Closed-form bounds for a C₁₇H₁₃ radical with three hexagons in the Hubbard model

The molecule is C₁₇H₁₃, with the SMILES [CH2]c1ccc(-c2cccc3ccccc23)cc1. Its 17 carbons, numbered in that order, have one π orbital each, and the 19 bonds are 1–2–…–15, 16–17, 2–17, 5–16, 6–15 and 10–15. The Hamiltonian is H = −t Σ hᵢⱼ + U Σ nᵢ↑nᵢ↓, where hᵢⱼ = Σσ (c†ᵢσ cⱼσ + h.c.) hops along a bond. Here t = 1 and U = 6, so energies are in units of t.

We bracket E₀, the lowest energy of this finite lattice model with 17 π electrons, from the bond graph and its spectrum. Working figures are rounded, while bounds come from interval arithmetic.

Bounds are rounded outwards (lower ones down, upper ones up), and working figures to the nearest. Gaps and percentages come from the printed bounds.

The graph is bipartite, with the nine atoms 1, 3, 5, 7, 9, 11, 13, 15 and 17 on one sublattice and eight on the other, so by Lieb's theorem the ground state has spin 1/2. Its adjacency matrix A has one zero eigenvalue, and the others are ±x, where y = x² solves y⁸ − 19y⁷ + 145y⁶ − 578y⁵ + 1313y⁴ − 1737y³ + 1303y² − 502y + 74 = 0. So x = 2.41818, 2.11607, 1.69481, 1.48153, 1.11723, 1 (twice) and 0.59927. Dropping the repulsion gives E₀ ≥ −2Σx ≥ −22.855.

Langer and Mattis's bound splits H − 25.5 by spin, into two copies of Tσ + 1.5Σsᵢ(nᵢσ − ½), where Tσ is one spin's hopping and sᵢ = 2nᵢ,−σ − 1 = ±1 is conserved. With s the diagonal matrix of those signs, each is at least −½tr√(A² + 2.25 − 1.5(As + sA)). Changing sign on one sublattice reverses only the last term, so by concavity it can be dropped:
E₀ ≥ 25.5 − tr√(A² + 2.25) ≈ 25.5 − 2(2.8456 + 2.5938 + 2.2633 + 2.1083 + 1.8703 + 2×1.8028 + 1.6153) − 1.5 = −9.8044, and the certified bound is E₀ ≥ −9.805.

Counting closed walks avoids the eigenvalues. From tr A² = 38, Jensen's inequality gives E₀ ≥ 25.5 − 17√(38/17 + 2.25) ≥ −10.504. The graph has 19 bonds, 26 two-bond paths, 35 three-bond paths, five three-armed stars and three 6-cycles, so tr A⁴ = 2×19 + 4×26 = 142 and tr A⁶ = 2×19 + 12×26 + 6×35 + 12×5 + 12×3 = 656. The Gauss rule with these moments of y = x² has nodes at the roots of 485y² − 2878y + 2382, 0.9942 and 4.9398, with weights 11.6527 and 5.3473. It can only overestimate √(y + 2.25), whose fourth derivative is negative, so E₀ ≥ −9.827, which recovers 97% of the 0.699 that Jensen lost.

For upper bounds, let the two spins fill the negative levels of −A with opposite staggered potentials ±Δ. At Δ = 2.6, with ω = √(x² + Δ²), each eigenvalue ±x contributes −x²/ω to the hopping energy and Δ/ω to the total staggered moment.

x | eigenvalues | ω | x²/ω | Δ/ω
2.41818 | 2 | 3.55072 | 1.64688 | 0.73225
2.11607 | 2 | 3.35228 | 1.33573 | 0.77559
1.69481 | 2 | 3.10361 | 0.92550 | 0.83773
1.48153 | 2 | 2.99248 | 0.73348 | 0.86884
1.11723 | 2 | 2.82988 | 0.44108 | 0.91877
1.00000 | 4 | 2.78568 | 0.35898 | 0.93334
0.59927 | 2 | 2.66817 | 0.13460 | 0.97445
0.00000 | 1 | 2.60000 | 0.00000 | 1.00000

The hopping energy is −11.87046, and the moment per atom is m = 0.879331. Each atom's double occupancy is (1 − mᵢ²)/4, and uneven moments only lower the total, so this spin-density wave's repulsion is at most 25.5(1 − m²) ≈ 5.78281, and E₀ ≤ −6.087. A self-consistent unrestricted determinant reaches −6.105, with |n↑ − n↓| = 0.95 (1), 0.89 (3, 4, 7, 8, 9, 11, 12, 13, 14, 16, 17), 0.85 (6) and 0.84 (2, 5, 10, 15) on the atoms in brackets.

A product of singlets puts the six-electron ground state on the hexagons {2, 3, 4, 5, 16, 17} and {6, 7, 8, 9, 10, 15} (at most −2.6485 each) and the two-electron one on 11–12 and 13–14 (3 − √13 = −0.6056 each), and leaves one electron on atom 1. The other five bonds average to zero, so E₀ ≤ −6.508.

With the product of singlets, −9.805 ≤ E₀ ≤ −6.508, a gap of 51% of that state's binding energy from separate atoms. Redoing the closed-form constructions at other U gives:

U | E₀ ≥ | ≤ spin-density wave | ≤ product of singlets | gap to the best of these
0.5 | −20.959 | −20.736 | −18.081 | 1.1%
1 | −19.267 | −18.628 | −16.325 | 3.4%
2 | −16.430 | −14.481 | −13.290 | 13%
4 | −12.413 | −8.741 | −8.994 | 38%
8 | −8.023 | −4.643 | −5.040 | 59%
16 | −4.507 | −2.361 | −2.613 | 72%